A sum of squares for two coupled anharmonic coordinates

(a) A particle in two dimensions has H = −∇² + V with V = 2x⁴ + x²y²/4 + y⁴/4 + x²/4 (ħ²/2m = 1). E₀ is its lowest energy. Enclose E₀ between a sum of squares and a Gaussian.
(b) As in (a), with V = 2x⁴ + x²y²/4 + y⁴/4 + 4x².
(c) As in (a), with V = 2x⁴ + x²y²/4 + y⁴/4 + 9x².

Bounds are rounded outwards (lower ones down, upper ones up). Gaps and percentages come from the rounded numbers as printed.

(a) For any real vector field W, H = ΣAᵢ†Aᵢ + U with Aᵢ = ∂ᵢ + Wᵢ and U = V + div W − |W|². So E₀ ≥ min U.

W = (2x/3, 2y/3) has div W = 4/3 and |W|² = 4x²/9 + 4y²/9, so
  U = 2x⁴ + x²y²/4 + y⁴/4 − 7x²/36 − 4y²/9 + 4/3
    = 2(x² − 1/9)² + (1/4)(y² − 8/9)² + x²y²/4 + x²/4 + 10/9
and E₀ ≥ 10/9 > 1.11.

W = (4x/3, 2y/3) has div W = 2 and |W|² = 16x²/9 + 4y²/9, so
  U = 2x⁴ + x²y²/4 + y⁴/4 − 55x²/36 − 4y²/9 + 2
    = 2(x² + y²/16 − 29/72)² + (31/128)(y² − 22/31)² + x²/12 + 3901/2511
and E₀ ≥ 3901/2511 > 1.55.

Upper bound. Let ψ² be Gaussian with variances (α, β) and mean 0, so that its kinetic energy is 1/(4α) + 1/(4β). Here ⟨V⟩ = 6α² + αβ/4 + 3β²/4 + α/4. With α = 1/4 and β = 1/2, E₀ ≤ (1 + 1/2) + (3/8 + 1/32 + 3/16 + 1/16) = 69/32 < 2.16.

So 1.55 ≤ E₀ ≤ 2.16, a gap of 29% of the zero-point energy. Numerically (uncertified) E₀ ≈ 2.114. On the same scale the lower bounds 1.11 and 1.55 miss it by 47% and 27%, and the upper by 2.2%.

(b) W = (2x/3, 2y/3) has div W = 4/3 and |W|² = 4x²/9 + 4y²/9, so
  U = 2x⁴ + x²y²/4 + y⁴/4 + 32x²/9 − 4y²/9 + 4/3
    = 2(x² − 3y²/16 + 5/36)² + (23/128)(y² − 196/207)² + x²y² + 3x² + 704/621
and E₀ ≥ 704/621 > 1.133.

W = (7x/3, 2y/3) has div W = 3 and |W|² = 49x²/9 + 4y²/9, so
  U = 2x⁴ + x²y²/4 + y⁴/4 − 13x²/9 − 4y²/9 + 3
    = 2(x² + y²/16 − 13/36)² + (31/128)(y² − 68/93)² + 6553/2511
and E₀ ≥ 6553/2511 > 2.609.

Upper bound. Here ⟨V⟩ = 6α² + αβ/4 + 3β²/4 + 4α. With α = 1/5 and β = 3/5, E₀ ≤ (5/4 + 5/12) + (6/25 + 3/100 + 27/100 + 4/5) = 451/150 < 3.007.

So 2.609 ≤ E₀ ≤ 3.007, a gap of 13% of the zero-point energy. Numerically (uncertified) E₀ ≈ 2.9799. On the same scale the lower bounds 1.133 and 2.609 miss it by 62% and 12%, and the upper by 0.91%.

(c) W = (x, y) has div W = 2 and |W|² = x² + y², so
  U = 2x⁴ + x²y²/4 + y⁴/4 + 8x² − y² + 2
    = 2(x² + y²/16)² + (31/128)(y² − 64/31)² + 8x² + 30/31
and E₀ ≥ 30/31 > 0.967.

W = (19x/6, 2y/3) has div W = 23/6 and |W|² = 361x²/36 + 4y²/9, so
  U = 2x⁴ + x²y²/4 + y⁴/4 − 37x²/36 − 4y²/9 + 23/6
    = 2(x² + 3y²/80 − 37/144)² + (791/3200)(y² − 835/1017)² + x²y²/10 + 4793/1356
and E₀ ≥ 4793/1356 > 3.534.

Upper bound. Here ⟨V⟩ = 6α² + αβ/4 + 3β²/4 + 9α. With α = 1/6 and β = 1/2, E₀ ≤ (3/2 + 1/2) + (1/6 + 1/48 + 3/16 + 3/2) = 31/8 = 3.875.

So 3.534 ≤ E₀ ≤ 3.875, a gap of 8.9% of the zero-point energy. Numerically (uncertified) E₀ ≈ 3.8391. On the same scale the lower bounds 0.967 and 3.534 miss it by 75% and 7.9%, and the upper by 0.94%.